6 repelling beads joined by 7 springs

Classical beads a to f move in three dimensions. Each of the springs ab, bc, be, bf, cd, de, df has the energy r²/2, and each of the 15 pairs of beads adds 1/r, r being their distance. Springs can cross. Enclose the lowest energy E₀.

Bounds are rounded outwards (lower ones down, upper ones up), the best c down, and energies in other dimensions up. Gaps come from the printed bounds.

For any w > 0, 1/r ≥ m(w) − wr²/2 with m = (3/2)w^(1/3), and equality at w = 1/r³. Giving each pair a weight w leaves Σ m(w) plus a quadratic form in the positions, with the matrix Ω = L − L(w), where L is the springs' graph Laplacian and L(w) that of the weights. So Ω ⪰ 0 proves E₀ ≥ Σ m(w).

Equal weights. The degrees are 1, 4, 2, 3, 2, 2, and det(λ − L) = λ(λ − 2)²(λ³ − 10λ² + 28λ − 18). Its lowest nonzero root, 0.9139, must cover the eigenvalue 6w of L(w), so w = 0.1523 (rounded down) and E₀ ≥ 12.01.

Paths. There are 7, 7, 1 pairs at graph distances D = 1, 2, 3. Try w = c/D³. By Cauchy–Schwarz a pair's r² is at most D times the sum of r² along a shortest path, so it loads each spring there by c/D², shared equally among such paths. The loads, divided by c, are
ab: 1 + 3/4 + 1/9 = 1.8611
bc be bf: 1 + (7/3)/4 + (1/3)/9 = 1.6204
cd de df: 1 + (4/3)/4 + (1/3)/9 = 1.3704
Loads up to 1 keep Ω ⪰ 0, so c ≈ 0.5373. The unrounded c gives m ≈ 1.2195, 0.6097, 0.4065 and E₀ ≥ 13.21. Testing Ω directly allows c = 0.639, for 13.99.

Free weights. E is convex in the Gram matrix of the beads, so its minimum in 5 dimensions is easy to find, and its unrounded distances give the best w, here rounded down.
pairs | D | r | w | m
ab | 1 | 1.275 | 0.482 | 1.17609
bc be bf | 1 | 1.236 | 0.53 | 1.21390
cd de df | 1 | 1.136 | 0.682 | 1.32034
ac ae af | 2 | 2.282 | 0.0841 | 0.65719
bd | 2 | 1.449 | 0.328 | 1.03447
ce cf ef | 2 | 1.622 | 0.234 | 0.92434
ad | 3 | 2.724 | 0.0494 | 0.55039
Ω has the diagonal 0.216, 1.6, 0.236, 0.577, 0.236, 0.236, and exact elimination finds only the positive pivots 0.216, 0.359, 0.003, 0.006, 0.001. So E₀ ≥ 15.1082. Weights of 14 digits (<0.01 s) give 15.113070, and with the best of 150 descents in 3D,
15.113070 ≤ E₀ ≤ 15.113071.

Relative to the upper bound, the gap is 21% with equal weights, 13% with paths, 7.4% with the best c and under 0.0001% with free weights. The relaxed optimum spans 3 dimensions (numerically), with Σx² = 4.55, 1.32, 1.32 along its principal axes. The best energies found in 1D (18.4941) and in 2D (15.7565) obey the same bound.